Building Bazley's bound for ¹Σ⁺, ³Σ⁺ and ³Π in He₂H³⁺ (line, R = 1.25 bohr)

Two electrons move in the continuum around fixed nuclei: He(1), He(2) and H lie on a line in that order, with spacing R, where R = 1.25. In atomic units Ĥ = h₁ + h₂ + 1/r₁₂, with h = −∇²/2 − 2/r_He(1) − 2/r_He(2) − 1/r_H. Energies omit the nuclear repulsion, 2/1.25 + 4/1.25 + 2/2.5 = 5.6. The point group is C∞v, of whose rotations about the z axis only multiples of 45° are used to sort the states. In each of the sectors ¹Σ⁺ (totally symmetric), ³Σ⁺ and ³Π (transforming like x), the levels are E₀ ≤ E₁ ≤ …, with each multiplet counted once. Which configurations carry the lower bound on E₀?

Bounds are rounded outwards (lower ones down, upper ones up). Gaps and percentages come from the printed numbers.

The states of h below −0.59 are counted by the eigenvalues above 1 of its Birman–Schwinger kernel. Expanding that in 1950 Sturmians, with a bound on the rest, shows that eigenvalue number 31 is at most 0.972, so there are only 30: 10×σ + 6×π + 3×δ + φ. Gaussian orbitals |i⟩ approximate those, and 3×σ + 2×π more, marked °, allow for correlation. Bounds on their residuals prove h ≥ Σ eᵢ|i⟩⟨i| − 0.59(1 − P), where P projects on all 37. These are the main ones used below, with their radius about the centre of charge, their mean inverse distance from each kind of centre (which shows where they sit) and their e:

orbital | √⟨r²⟩ | ⟨1/r_He(1)⟩ | ⟨1/r_He(2)⟩ | ⟨1/r_H⟩ | e
1σ | 0.884 | 1.27 | 1.75 | 0.65 | −4.583
2σ | 1.23 | 1.60 | 1.21 | 0.69 | −3.422
3σ | 1.86 | 0.56 | 0.91 | 1.19 | −2.141
1π | 1.62 | 0.68 | 0.78 | 0.52 | −2.117
4σ | 2.3 | 0.64 | 0.55 | 0.50 | −1.613
2π | 2.3 | 0.53 | 0.52 | 0.51 | −1.379
5σ | 2.8 | 0.58 | 0.51 | 0.37 | −1.359
3π | 3.4 | 0.37 | 0.42 | 0.33 | −1.081
6σ | 3.8 | 0.30 | 0.43 | 0.44 | −1.027
6π | 5.9 | 0.23 | 0.25 | 0.21 | −0.649
10σ | 6.4 | 0.20 | 0.25 | 0.25 | −0.616
12σ° | 2.6 | 1.03 | 0.88 | 0.83 | −0.334
8π° | 2.9 | 0.66 | 1.00 | 0.50 | −0.104
13σ° | 2.9 | 0.56 | 1.69 | 0.86 | 0.006

Without repulsion a configuration has its bare energy, the sum of its e. A state with an electron outside P is only known to lie above −4.583 − 0.59 = −5.173, a ceiling on every bound from these orbitals. Bazley's projection restores part of the repulsion: by Cauchy–Schwarz, 1/r₁₂ is at least the operator that is (Q r₁₂ Q)⁻¹ on a set Q of configurations and 0 elsewhere, so that replacement lowers every level. A bound is set either by an eigenvalue of the matrix inside Q or by something left outside. Q starts from the lowest configuration. Each later step adds the lowest one outside if that holds the bound down, and otherwise the one that gains most at that step. The first few give a certificate: with their bare energies D on a diagonal and a rounded matrix M ≥ Q r₁₂ Q, completing squares in D + M⁻¹ − x leaves as many negative ones as there are eigenvalues below x. That is done with the exact M⁻¹ and shown rounded, without terms under 0.0005, and rounding M and x can leave it a little below the table's row for the same configurations. The conclusions use each table's last row, and not these short certificates.

¹Σ⁺ has 13·14/2 (σ⊗σ) + 8·9/2 (π⊗π) + 3·4/2 (δ⊗δ) + 1·2/2 (φ⊗φ) = 134 configurations. From above, 256 correlated Gaussians give −8.0861, which leaves 1.0799 to recover from bare (1σ)².

added to Q | its bare energy | bound set by | E₀ ≥ | recovered
(1σ)² | −4.583 − 4.583 = −9.166 | Q's matrix | −8.271 | 82.9%
(2σ)² | −3.422 − 3.422 = −6.844 | Q's matrix | −8.240 | 85.7%
1σ 3σ | −4.583 − 2.141 = −6.724 | Q's matrix | −8.220 | 87.6%
(1π)² | −2.117 − 2.117 = −4.234 | Q's matrix | −8.213 | 88.2%
1σ 13σ° | −4.583 + 0.006 = −4.577 | Q's matrix | −8.208 | 88.7%
1σ 4σ | −4.583 − 1.613 = −6.196 | Q's matrix | −8.202 | 89.3%
1σ 6σ | −4.583 − 1.027 = −5.610 | Q's matrix | −8.196 | 89.8%
all 134 |  | Q's matrix | −8.142 | 94.8%

For the first three, with x = −8.222:

rows of M | rows of M⁻¹, to four decimals | diagonal of D + M⁻¹ − x
1.118  −0.286  0.282 | 0.9656  0.1640  −0.1157 | 0.0216
−0.286  1.472  −0.300 | 0.1640  0.7295  0.0895 | 2.1075
0.282  −0.300  1.928 | −0.1157  0.0895  0.5495 | 2.0475

The quadratic form is about 2.107(v₂ + 0.078v₁ + 0.042v₃)² + 2.044(v₃ − 0.060v₁)² + 0.0015v₁². Outside Q nothing is below 1σ 2σ at −8.005, so E₀ ≥ −8.222, against the table's −8.220.

³Σ⁺ has 13·12/2 (σ⊗σ) + 8·7/2 (π⊗π) + 3·2/2 (δ⊗δ) = 109 configurations. From above, 256 correlated Gaussians give −7.3202, which leaves 0.6848 to recover from bare 1σ 2σ.

added to Q | its bare energy | bound set by | E₀ ≥ | recovered
1σ 2σ | −4.583 − 3.422 = −8.005 | Q's matrix | −7.391 | 89.7%
2σ 3σ | −3.422 − 2.141 = −5.563 | Q's matrix | −7.373 | 92.3%
1σ 5σ | −4.583 − 1.359 = −5.942 | Q's matrix | −7.369 | 92.9%
2σ 12σ° | −3.422 − 0.334 = −3.756 | Q's matrix | −7.366 | 93.3%
2σ 6σ | −3.422 − 1.027 = −4.449 | Q's matrix | −7.364 | 93.6%
2σ 13σ° | −3.422 + 0.006 = −3.416 | Q's matrix | −7.362 | 93.9%
2σ 10σ | −3.422 − 0.616 = −4.038 | Q's matrix | −7.360 | 94.2%
all 109 |  | Q's matrix | −7.337 | 97.5%

For the first three, with x = −7.37:

rows of M | rows of M⁻¹, to four decimals | diagonal of D + M⁻¹ − x
1.628  −0.367  −0.207 | 0.6415  0.0961  0.0443 | 0.0065
−0.367  2.381  0.151 | 0.0961  0.4359  −0.0172 | 2.2429
−0.207  0.151  2.668 | 0.0443  −0.0172  0.3792 | 1.8072

The quadratic form is about 2.243(v₂ + 0.043v₁ − 0.008v₃)² + 1.807(v₃ + 0.025v₁)² + 0.0013v₁². Outside Q nothing is below 1σ 3σ at −6.724, so E₀ ≥ −7.37, against the table's −7.369.

³Π has 13·8 (σ⊗π) + 8·3 (π⊗δ) + 3·1 (δ⊗φ) = 131 configurations. From above, 256 correlated Gaussians give −6.0812, which leaves 0.6188 to recover from bare 1σ 1π.

added to Q | its bare energy | bound set by | E₀ ≥ | recovered
1σ 1π | −4.583 − 2.117 = −6.700 | Q's matrix | −6.144 | 89.9%
1σ 3π | −4.583 − 1.081 = −5.664 | Q's matrix | −6.134 | 91.5%
2σ 2π | −3.422 − 1.379 = −4.801 | Q's matrix | −6.129 | 92.3%
1π 4σ | −2.117 − 1.613 = −3.730 | Q's matrix | −6.125 | 92.9%
1σ 8π° | −4.583 − 0.104 = −4.687 | Q's matrix | −6.121 | 93.6%
1σ 6π | −4.583 − 0.649 = −5.232 | Q's matrix | −6.117 | 94.2%
3σ 1π | −2.141 − 2.117 = −4.258 | Q's matrix | −6.113 | 94.9%
all 131 |  | Q's matrix | −6.095 | 97.8%

For the first three, with x = −6.13:

rows of M | rows of M⁻¹, to four decimals | diagonal of D + M⁻¹ − x
1.799  −0.419  −0.228 | 0.5785  0.0707  0.0483 | 0.0085
−0.419  3.328  0.144 | 0.0707  0.3099  −0.0113 | 0.7759
−0.228  0.144  2.519 | 0.0483  −0.0113  0.4020 | 1.7310

The quadratic form is about 1.731(v₃ + 0.028v₁ − 0.007v₂)² + 0.776(v₂ + 0.092v₁)² + 0.0006v₁². Outside Q nothing is below 1σ 2π at −5.962, so E₀ ≥ −6.13, against the table's −6.129.

Taking out of the full Q every configuration with an orbital of one symmetry lowers the bounds by:

orbitals | ¹Σ⁺ | ³Σ⁺ | ³Π
σ | 1.024 (to bare (1σ)²) | 0.668 (to bare 1σ 2σ) | 0.605 (to bare 1σ 1π)
π | 0.024 | 0.004 | 0.605 (to bare 1σ 1π)
δ | under 0.001 | under 0.001 | 0.004
φ | under 0.001 | unused | under 0.001

The full bounds took 22 s. In the vector that attains each (uncertified), the slack comes from the projected repulsion and from replacing h by e. Those two parts reach from the unrounded bound up to that vector's own true energy, and so need not add up to the gap to the Gaussians' upper bound. That gap is also given relative to the ionization energy (the ion's ground energy, from a separate trial function, less this level's upper bound: −4.581 + 8.086 = 3.505 for ¹Σ⁺, −4.581 + 7.320 = 2.739 for ³Σ⁺, −4.581 + 6.081 = 1.500 for ³Π).

sector | leading weights | true − projected repulsion | ⟨h₁ + h₂⟩ − bare | gap
¹Σ⁺ | (1σ)² 0.974, (2σ)² 0.010, 1σ 3σ 0.0079 | 1.0192 − 0.9595 = 0.0597 | 0.0060 | 0.0559 (1.6%)
³Σ⁺ | 1σ 2σ 0.992, 2σ 3σ 0.0029, 1σ 3σ 0.0013 | 0.6636 − 0.6516 = 0.0120 | 0.0053 | 0.0168 (0.61%)
³Π | 1σ 1π 0.978, 1σ 3π 0.015, 1σ 8π° 0.0013 | 0.5879 − 0.5762 = 0.0117 | 0.0045 | 0.0138 (0.92%)